Consistent marginals for the spin-½ Heisenberg ladder with unequal diagonals

Each cell n ∈ ℤ has spins aₙ and bₙ of length ½ (ħ = 1), and

H = Σₙ [aₙ·aₙ₊₁ + bₙ·bₙ₊₁ + 0.75 aₙ·bₙ − 0.75 aₙ·bₙ₊₁ + 2 bₙ·aₙ₊₁].

Bound the ground-state energy per cell, e, by requiring a cluster's density matrix to look translation invariant.

Gaps and percentages come from the printed, rounded numbers, unless stated otherwise.

On the consecutive sites a₁, b₁, a₂, b₂, a₃, b₃, a₄ (written a₁…a₄), sharing each term equally among its copies gives

K = (1/3) (a₁·a₂ + a₂·a₃ + a₃·a₄) + (1/2) (b₁·b₂ + b₂·b₃) + (1/4) (a₁·b₁ + a₂·b₂ + a₃·b₃) − (3/8) (a₁·b₂ + a₂·b₃) + (2/3) (b₁·a₂ + b₂·a₃ + b₃·a₄),

whose translates add up to H. The sectors of K begin at −1.6709 for total spin ½ (14 multiplets), −1.106 for 3/2 (14), −0.269 for 5/2 (6) and 1 for 7/2 (1). So e ≥ −1.6709 (bounds are verified and rounded outwards). Averaged over translations, the true state has the same reduced density matrix (marginal) on a₁…a₃ and a₂…a₄, and minimizing ⟨K⟩ under that condition raises the bound to −1.6197. To see what matters, each row below requires one more operator to have the same mean on all its copies in the cluster. Each was picked for its gain and simplicity, from up to 13 tried at that step.

operator | copies' means in the previous optimal density matrix | e ≥ | part of the full gain so far | lost if only this row is dropped (from unrounded values)
bₙ·aₙ₊₁ | −0.66, −0.60, −0.68 | −1.6407 | 59% | 34%
aₙ·bₙ | 0.107, 0.072, 0.113 | −1.6387 | 63% | 19%
(bₙ·bₙ₊₁)(aₙ₊₁·aₙ₊₂) | 0.260, 0.238 | −1.6319 | 76% | 15%
aₙ·bₙ₊₁ | 0.048, 0.104 | −1.6253 | 89% | 6%
aₙ·aₙ₊₁ | −0.164, −0.154, −0.167 | −1.6235 | 93% | 1%
(aₙ·bₙ)(aₙ₊₁·bₙ₊₁) | −0.003, −0.007 | −1.6212 | 97% | 5%
(aₙ·bₙ)(aₙ₊₁·aₙ₊₂) | 0.025, 0.021 | −1.6208 | 98% | 0.8%

The multipliers of these conditions add terms that cancel between translates. Rounded, they give the certificate

K′ = 0.3 a₁·a₂ + 0.55 a₂·a₃ + 0.15 a₃·a₄ + 0.5 b₁·b₂ + 0.5 b₂·b₃ + 0.03 a₁·b₁ − 0.26 a₂·b₂ + 0.98 a₃·b₃ − 0.57 a₁·b₂ − 0.18 a₂·b₃ + 0.46 b₁·a₂ + 1.57 b₂·a₃ − 0.03 b₃·a₄ + 0.87 (b₁·b₂)(a₂·a₃) − 0.87 (b₂·b₃)(a₃·a₄) + 0.87 (a₁·b₁)(a₂·b₂) − 0.87 (a₂·b₂)(a₃·b₃) + 0.19 (a₁·b₁)(a₂·a₃) − 0.19 (a₂·b₂)(a₃·a₄).

The sectors of K′ begin at −1.6229 for total spin ½, −1.619 for 3/2, −1.235 for 5/2 and 1 for 7/2. So e ≥ −1.6229. The last row's −1.6208 uses the multipliers before rounding, and the full −1.6197 uses all the conditions, in separate certificates.

Matrix-product states of bond dimension χ give e ≤ −1.527 (χ = 2), −1.6021 (χ = 4), −1.6096 (χ = 8) and −1.6098 (χ = 16 to 32). The best product state found has −0.8501, so the correlation energy is about 0.7597. The table's three lower bounds impose no condition, equal means for the terms of H, and equal marginals. The gap from the third to −1.6098 is given relative to the correlation energy.

best cluster tried of each length | states | no condition | terms of H | marginals | gap | time
a₁…b₂ | 16 | −1.723 | −1.723 | −1.723 | 15% | 0.04 s
a₁…a₃ | 32 | −1.764 | −1.692 | −1.692 | 11% | 0.05 s
a₁…b₃ | 64 | −1.693 | −1.692 | −1.692 | 11% | 0.09 s
a₁…a₄ | 128 | −1.6709 | −1.633 | −1.6197 | 1.3% | 0.1 s
b₁…a₅ | 256 | −1.673 | −1.628 | −1.6150 | 0.68% | 0.1 s
a₁…a₅ | 512 | −1.651 | −1.6156 | −1.6128 | 0.39% | 0.3 s
a₁…b₅ | 1024 | −1.625 | −1.6124 | −1.6117 | 0.25% | 1 s
a₁…a₆ | 2048 | −1.640 | −1.6123 | −1.6116 | 0.24% | 8 s

Hence −1.6116 ≤ e ≤ −1.6098. The lower bound comes from the marginals on a₁…a₆, by a separate certificate that is not printed. On a₁…a₆, operators outside H close 28% of the gap left at −1.6123.

uncertified mean | optimum on 7 spins | on 11 | trial state
aₙ·aₙ₊₁ | −0.152 | −0.143 | −0.142
bₙ·bₙ₊₁ | −0.146 | −0.143 | −0.142
aₙ·bₙ | 0.094 | 0.100 | 0.101
aₙ·bₙ₊₁ | 0.068 | 0.047 | 0.043
bₙ·aₙ₊₁ | −0.671 | −0.682 | −0.685
(bₙ·bₙ₊₁)(aₙ₊₁·aₙ₊₂) | 0.246 | 0.246 | 0.247
(aₙ·bₙ)(aₙ₊₁·bₙ₊₁) | −0.007 | −0.006 | −0.005
(aₙ·bₙ)(aₙ₊₁·aₙ₊₂) | 0.024 | 0.017 | 0.015

The optimum has entropy 1.18 bits on a₁…a₄ but 1.41 on a₁…a₃, a drop that no translation-invariant state can have. On a₁…a₆ the drop is 0.33 bits.

With coefficient g on O = bₙ·aₙ₊₁, equal marginals within a₁…a₅ and freshly optimized trial states with χ ≤ 16 give:

g | e ≥ | e ≤ | product state | gap | ⟨O⟩ at the optimum | in the trial state
0.5 | −1.140 | −1.119 | −0.750 | 5.7% | 0.204 | 0.175
1 | −1.095 | −1.051 | −0.697 | 12% | −0.142 | 0.074
2 | −1.6128 | −1.6098 | −0.8501 | 0.39% | −0.684 | −0.685
3 | −2.3220 | −2.3195 | −1.0677 | 0.20% | −0.724 | −0.725
4 | −3.0530 | −3.0512 | −1.3014 | 0.10% | −0.736 | −0.737